Bounds on the pair-binding energy of a 12-site piece of the triangular lattice in the attractive Hubbard model

The sites, with one orbital each, lie on a triangular grid:

   1       2   3
 4   5   6       7   8
   9      10  11      12

The 14 nearest-neighbour bonds are 2–3, 4–5–6, 7–8, 10–11, 1–4, 1–5, 2–6, 3–7, 4–9, 5–9, 6–10, 7–11 and 8–12. The Hamiltonian is H = −t Σ hᵢⱼ + U Σ nᵢ↑nᵢ↓, where hᵢⱼ = Σσ (c†ᵢσ cⱼσ + h.c.) hops along a bond. Here t = −1 and U = −4, so energies are in units of |t|.

E(N) is the lowest energy of this finite lattice model with N electrons and any spin. We bound Δ = E(12) + E(10) − 2E(11).

Bounds are rounded outwards (lower ones down, upper ones up). Differences and percentages come from the printed numbers.

The one-electron levels are −2.2519, −1.7992, −1.4142, −1 (twice), −0.4925, 0, 0.6942, 1, 1.4142, 2.1018 and 2.7477, so 11 free electrons leave an open shell, with one in the orbital at −0.4925. Site by site, the frontier orbital is (0.10, 0.26, 0.21, 0.31, −0.36, −0.34, −0.36, −0.24, 0.10, 0.26, 0.21, 0.48) at −0.4925.

energy | N = 10 | N = 11 | N = 12 | second difference
free electrons | −14.9306 | −15.4231 | −15.9156 | 0.0000
least interaction energy | −20 | −20 | −24 | −4
best determinant found (upper bounds) | −25.900 | −27.173 | −30.342 | −1.896
Lanczos vector (upper bounds) | −27.186 | −28.763 | −31.708 | −1.368

The Lanczos vectors have spins 0, 1/2 and 0. To prove Δ < 0, a lower bound on E(11) must exceed the mean of its neighbours' upper bounds, −29.447. For each N we minimize ⟨H⟩ over moments for which ⟨A†B⟩ is a positive semidefinite matrix and ⟨A†(Σnᵢ − N)⟩ = 0, averaging over the four permutations of the sites that preserve H, and verify the dual solution in interval arithmetic. For N = 11 every multiplet has a member with total Sᶻ = ½, so that is fixed too. Rung 0 draws A and B from 1, cᵢσ, nᵢ, nᵢ↑nᵢ↓, cᵢ↑cᵢ↓ and the spins Sᵢ, and each later rung adds a family, all together with adjoints, spin-rotated images and i ↔ j.

rung | added | most moments | seconds | E(10) ≥ | E(11) ≥ | E(12) ≥ | Δ ≥ | Δ ≤
0 | – | 538 | 0.4 | −34.931 | −35.424 | −39.916 | −17.321 | 11.954
1 | nᵢ↓cᵢ↑ on the 12 sites | 772 | 0.7 | −28.282 | −30.071 | −32.796 | −3.552 | 1.248
2 | c†ⱼ↓cᵢ↑cᵢ↓ on the 14 bonds | 1646 | 3.4 | −28.059 | −29.787 | −32.605 | −3.138 | 0.680
3 | nᵢcⱼ↑ on the 14 bonds | 3012 | 14 | −27.502 | −29.241 | −32.037 | −2.013 | −0.412
4 | c†ᵢσ cⱼσ′ and cᵢσ cⱼσ′ on the 14 bonds | 4216 | 41 | −27.491 | −29.231 | −32.030 | −1.995 | −0.432

Rung 3 is the first to prove Δ < 0, so no chemical potential makes N = 11 the ground state. Moving one electron between two separate copies that hold 11 each lowers their total energy by 0.432 to 1.995. The last brackets on the three energies are 0.305, 0.468 and 0.322 wide, which makes that on Δ 1.563 wide, or 114% of the trial states' |Δ|.

Rung 2 gives these bounds when it is told less about the sector. With only the mean number fixed, it admits an equal mixture of 10 and 12 electrons, so no list of operators could prove Δ < 0.

rung 2 with | E(10) ≥ | E(11) ≥ | E(12) ≥ | Δ ≥ | Δ ≤
no condition on Sᶻ | −28.059 | −30.386 | −32.605 | −3.138 | 1.878
only ⟨Σnᵢ⟩ = N | −28.059 | −30.387 | −32.606 | −3.139 | 1.880

These are some of the last rung's uncertified moments, with the symmetry-averaged trial states' in brackets.

moment | N = 10 | N = 11 | N = 12
⟨n₁⟩ | 0.527 (0.495) | 0.630 (0.498) | 0.668 (0.532)
⟨n₂⟩ | 0.937 (1.020) | 0.928 (0.990) | 1.045 (1.119)
⟨n₃⟩ | 0.823 (0.771) | 0.924 (0.985) | 0.964 (0.921)
⟨n₄⟩ | 1.370 (1.432) | 1.370 (1.449) | 1.426 (1.462)
⟨n₅⟩ | 1.279 (1.394) | 1.239 (1.333) | 1.345 (1.424)
⟨n₆⟩ | 0.706 (0.566) | 0.834 (0.727) | 0.898 (0.860)
⟨n₇⟩ | 0.846 (0.806) | 0.864 (0.769) | 1.008 (1.089)
Σ⟨nᵢ↑nᵢ↓⟩ | 3.862 (3.827) | 4.111 (3.970) | 4.768 (4.708)

Around other electron numbers, rung 2 gives:

N | E(N) ≥ | E(N) ≤ | Δ ≥ | trial Δ | Δ ≤
7 | −20.045 | −18.948 | – | – | –
8 | −23.115 | −22.255 | −0.657 | 1.665 | 3.385
9 | −25.122 | −23.897 | −3.380 | −1.647 | 0.803
10 | −28.059 | −27.186 | −0.537 | 1.712 | 3.458
11 | −29.787 | −28.763 | −3.138 | −1.368 | 0.680
12 | −32.605 | −31.708 | −0.353 | 1.791 | 3.585
13 | −33.982 | −32.862 | −3.419 | −1.783 | 0.457
14 | −36.538 | −35.799 | −0.056 | 1.991 | 3.469
15 | −37.672 | −36.745 | – | – | –